Is there a gap in a qutrit chain with the moves 012 ↔ 021 and 102 ↔ 111?

Each site of an infinite chain has the states |0⟩, |1⟩, |2⟩, and H = Σhᵢ, where hᵢ acts on 3 consecutive sites as P₁ + 2P₂ + 2P₃, with orthogonal projectors on
P₁: 2|012⟩ − |021⟩
P₂: 3|102⟩ + |111⟩
P₃: |222⟩
Bound Δ, the infimum of the positive spectrum over all finite defects and domain walls between zero-energy states.

All bounds are rounded outwards (lower ones down, upper ones up). The percentage width comes from the printed bounds.

The moves conserve the count N(1) + 2N(2). Up to period 3, the repeating patterns on which no term acts are 0, 01, 02, 12, 001, 002, 011, 022, 112 and 122.

Upper bounds. H maps a finite defect in such patterns only to other shapes and positions of it, and any positive level among these is at least Δ. A search of thousands of defects for low levels gave these examples:
- …000 1222 000… and …000 2122 000… form a closed class, which stays in place. On it 5H = [[14,−2], [−2,1]]. Here the lowest level is (15 − √185)/10 ≤ 0.1399.
- …000 10222 000… and …000 11122 000… form a closed class, which stays in place. On it 5H = [[19,3], [3,1]]. Here the lowest level is (10 − 3√10)/5 ≤ 0.1027.
- …000 120222 000…, …000 210222 000…, …000 211122 000… and …000 121122 000… form a closed class, which stays in place. On it 5H = [[14,−2,0,0], [−2,20,3,0], [0,3,2,−2], [0,0,−2,4]]. Here the lowest level is at most 0.0834028, a root of 25x⁴ − 200x³ + 475x² − 326x + 24.

On 4 sites, h₁+h₂ splits the strings on which it acts into connected classes:
0012 0021 (and 4 more with this spectrum): [[4,−2], [−2,1]]/5, eigenvalues 0, 1
0102 0111 (and 3 more with this spectrum): [[9,3], [3,1]]/5, eigenvalues 0, 2
0222 (and 3 more with this spectrum): 2
1012 1021 1102 1111: [[4,−2,0,0], [−2,10,0,3], [0,0,9,3], [0,3,3,2]]/5, characteristic polynomial x(25x³ − 125x² + 190x − 81), eigenvalues 0, 0.713, 1.92, 2.37
2222: 4

On 5 sites, h₁+h₂+h₃ has these lowest classes:
00012 00021 (and 17 more with this spectrum): [[4,−2], [−2,1]]/5, eigenvalues 0, 1
00102 00111 (and 12 more with this spectrum): [[9,3], [3,1]]/5, eigenvalues 0, 2
01012 01021 01102 01111 (and 3 more with this spectrum): [[4,−2,0,0], [−2,10,0,3], [0,0,9,3], [0,3,3,2]]/5, characteristic polynomial x(25x³ − 125x² + 190x − 81), eigenvalues 0, 0.713, 1.92, 2.37
01202 01211 02102 02111: [[4,0,−2,0], [0,4,0,−2], [−2,0,10,3], [0,−2,3,2]]/5, characteristic polynomial x(x − 1)(5x² − 15x + 8), eigenvalues 0, (15 − √65)/10, 1, (15 + √65)/10
01222 02122: [[14,−2], [−2,1]]/5, characteristic polynomial 5x² − 15x + 2, eigenvalues (15 − √185)/10, (15 + √185)/10
10121 10202 10211 11012 11021 11102 11111: [[4,0,−2,0,0,0,0], [0,9,0,0,0,3,0], [−2,0,10,0,0,0,3], [0,0,0,4,−2,0,0], [0,0,0,−2,10,0,3], [0,3,0,0,0,10,3], [0,0,3,0,3,3,3]]/5, characteristic polynomial x(25x² − 70x + 36)(625x⁴ − 4500x³ + 11375x² − 11730x + 4086), eigenvalues 0, (7 − √13)/5, 0.739, 1.38, (7 + √13)/5, …
10222 11122: [[19,3], [3,1]]/5, characteristic polynomial 5x² − 20x + 2, eigenvalues (10 − 3√10)/5, (10 + 3√10)/5

Lower bounds. Let εₘ be the least nonzero level of m consecutive terms with open ends. Terms more than 2 apart commute, so their products are ≥ 0, and ‖h‖ ≤ 2. Squaring the block and adding its translates, as Knabe did, then gives Δ ≥ (mεₘ − 2² × 2)/(m − 2), which no length below makes positive. More flexibly, a semidefinite program makes Σᵢⱼhᵢhⱼ/(m − |i − j|) − γΣhᵢ/m + Y⊗1 − 1⊗Y ≥ 0 on the block, where Y acts on the excited states of m − 1 terms, within each class of strings that they connect. Over all translates Y cancels and only distant products are missing, so H² ≥ γH and Δ ≥ γ.
m | largest matrix | εₘ ≥ | in the class of | unknowns in Y | γ | seconds
3 | 7 | 0.1026 | 10222 | 20 | fails (≈ −0.13) | 0.03
4 | 13 | 0.1026 | 010222 | 107 | fails (≈ −0.090) | 0.09
5 | 24 | 0.0834 | 0120222 | 504 | 0.0834027 | 2
6 | 44 | 0.0834 | 00120222 | – | not run | 0.2

What mattered at m = 5. Each version of that inequality is limited by a worst block state (uncertified), whose products at distance 0, 1, … add up to about the best γ, in units of its energy. With Y = 0 it has 20, 13, 37, 13, 17% of its energy on successive terms (averaged over degenerate states), whereas Y forces equal shares.
version | % of its energy in the leading parts of h | products by distance | γ
Y = 0 | P₂: 50, P₃: 50 | 2.000, ≈0, −3.162, ≈0, ≈0 | none
no products beyond distance 2 | P₂: 48, P₃: 44, P₁: 8 | 1.925, ≈0, −1.985 | none
full | P₂: 51, P₃: 44, P₁: 5 | 1.9541, ≈0, −1.9571, ≈0, 0.0864 | 0.0834027

So 0.0834027 ≤ Δ ≤ 0.0834028, a width of under 0.001% of the upper bound.